The dipole moment μ_z of thioacetone from energy bounds alone

Thioacetone, C₃H₆S, has the SMILES CC(C)=S, whose order numbers its heavy atoms. The conformer taken has these (x, y, z) in Å and their images under x → −x and y → −y: C1 (0, −1.27, 0.19), C2 (0, 0, −0.63), S4 (0, 0, −2.23), H on C1 (0, −2.16, −0.44), H on C1 (0.88, −1.29, 0.85). Ĥ is the Coulomb Hamiltonian of 10 electrons (30 more are frozen) in 8 orbitals: 1a₂² 5b₂² 10a₁² 3b₁² 6b₂² of Hartree–Fock (RHF) in cc-pVDZ, and the span of their 3 most occupied MP2 natural virtuals. Its rounded integrals define a finite-basis problem, not the continuum one. Energies are in mEh, with totals counted from E(RHF) = −514.621 Eh. The Fock levels are 1a₂ −554 (47% on H), 5b₂ −524 (34% on H), 10a₁ −494 (46% on S4), 3b₁ −384 (63% on S4), 6b₂ −329 (90% on S4), 4b₁ 157 (58% on C2), 11a₁ 472 (58% on S4) and 7b₂ 616. Percentages are uncertified weights of orbitals on atoms (all H together) and, below, of vectors in excitations i → a of the RHF determinant (only the largest are listed).

ψ is the lowest of 318 ¹A₁ states (in C₂v), and A is the dipole moment μ_z, Σqz over all charges q, about the centre of nuclear charge (in D). Operators are projected on these states. Enclose ⟨A⟩ in ψ from the concavity of the lowest energy of Ĥ + λA, using a sharp floor under the second level and these trial states, found anew at each λ in fixed orbitals: configuration interaction truncated by excitation rank. Bounds are rounded outwards. Widths are taken from the printed bounds; other table entries, intermediate steps and diagnostics use unrounded values.

As exceptions, the worked example's bounds on ⟨A⟩, its δ, each λ* and ratios quoted in the text come from the printed numbers. The Ritz bound U is rounded up, and Temple's L down.

Shell by shell, RHF gives 2.691 (frozen electrons) − 2×6.573 (1a₂) − 2×3.429 (5b₂) + 2×1.810 (10a₁) + 2×2.876 (3b₁) + 2×5.500 (6b₂) ≈ 3.06. A's spectrum lies between A₋ = −15.1 and A₊ = 49.4. With ψ as a trial state, the lowest ¹A₁ level of Ĥ + λ(A − 3.1) obeys E₀(λ) ≤ E₀(0) + λ(⟨A⟩ − 3.1). So ⟨A⟩ is enclosed by a Ritz bound U ≥ E₀(0) and Temple's L = E − σ²/(β − E) ≤ E₀(±λ), where E and σ are a trial state's mean energy and spread. β is the second level (at λ = 0, 89% 3b₁ → 4b₁) rounded down, and is proved by an untimed Cholesky factorization after lifting the lowest state. λ is in mEh per D.

CISDT (124 functions) has U = −44.50. At λ = 10, L = −52.363 − 54.720²/(296 + 52.363) ≈ −60.96, so ⟨A⟩ ≥ 3.1 + (−60.96 + 44.50)/10 ≈ 1.4. At λ = −10, L = −49.652 − 52.383²/(271 + 49.652) ≈ −58.21, so ⟨A⟩ ≤ 3.1 + (−44.50 + 58.21)/10 ≈ 4.5.
λ | E | σ | β | L | ⟨A⟩
−50 | −200.85 | 41.1 | 124 | −206.06 | ≤ 6.4
−20 | −68.06 | 40.3 | 242 | −73.30 | ≤ 4.6
−10 | −49.65 | 52.4 | 271 | −58.21 | ≤ 4.5
−5 | −45.43 | 56.0 | 283 | −54.99 | ≤ 5.2
−2 | −44.48 | 57.2 | 288 | −54.34 | ≤ 8.1
0 | −44.51 | 57.6 | 291 | −54.41 | –
2 | −45.05 | 57.7 | 294 | −54.88 | ≥ −2.1
5 | −46.84 | 57.2 | 296 | −56.38 | ≥ 0.7
10 | −52.36 | 54.7 | 296 | −60.96 | ≥ 1.4
20 | −72.74 | 44.8 | 284 | −78.36 | ≥ 1.4
50 | −203.27 | 32.0 | 162 | −206.07 | ≥ −0.2

Summed over excited states, the uncertified curvature −E₀″(0) is χ = 2×3.01²/338 (89% 3b₁ → 4b₁) + 2×1.14²/643 (65% 6b₂ → 7b₂) + 2×4.99²/796 (56% 10a₁ → 11a₁) + 2×1.15²/811 (92% 3b₁ 6b₂ → 4b₁ 7b₂) + … ≈ 0.126. If the uncertainty δ = U − L(0) = 9.91 and χ stayed constant, ±λ would give a width of 2δ/λ + χλ, which is least, 3.2, at λ* = √(19.82/0.126) ≈ 13. Of the actual 3.1, rounding aside, about 49% comes from the errors of L, 42% from curvature and the rest from the error of U.

For each trial space, trying round λ in a range set by λ*, the excitation gap and A's spread, and with the width in units of 0.106, the distance from RHF's 3.059 to the uncertified true 2.953:
trial | dimension | ms each | δ | λ* | best λ tried | lower | upper | width
RHF | 1 | <0.1 | 200 | 56 | ±20 | −12 | 21 | 310
CISD | 41 | 0.2 | 10 | 13 | ±10 | 1.0 | 5.2 | 40
CISDT | 124 | 0.6 | 9.9 | 13 | ±10 | 1.4 | 4.5 | 29
CISDTQ | 244 | 3 | 0.10 | 1.3 | ±1 | 2.79 | 3.13 | 3.2
CISDTQ5 | 301 | 4 | 0.083 | 1.1 | ±1 | 2.80 | 3.10 | 2.8

From CISDT to CISDTQ5, δ shrinks 120-fold and the width 10-fold. Every interval contains the RHF value, 3.059, so the direction of the correlation shift is not decided. ⟨A⟩ is positive, as CISD is the first to prove. Of the uncertified shift, −0.106, changes of occupation (chiefly 10a₁ −0.017, 3b₁ −0.053, 6b₂ −0.014, 4b₁ +0.055 and 11a₁ +0.017) supply 0.029. The other −0.135 is off-diagonal, A_pq times the density matrix, with its largest terms from 3b₁–4b₁ (2×3.92×(−0.0220) ≈ −0.17), 10a₁–11a₁ (2×2.55×0.0179 ≈ 0.091) and 6b₂–7b₂ (2×2.77×(−0.00984) ≈ −0.055).

Varying C2–S4 (moving its two sides rigidly), with new orbitals but λ kept near its best value above, CISDTQ5 gives:
C2–S4 | RHF value | β − U | δ | λ | lower | upper
1.40 Å | 2.2 | 409 | 0.026 | ±0.5 | 2.17 | 2.34
1.60 Å | 3.06 | 337 | 0.083 | ±1 | 2.80 | 3.10
1.90 Å | 4.62 | 245 | 0.22 | ±2 | 3.78 | 4.33
2.20 Å | 6.03 | 226 | 0.18 | ±2 | 5.37 | 5.91

So ⟨A⟩ rises at each step from 1.40 Å to 2.20 Å.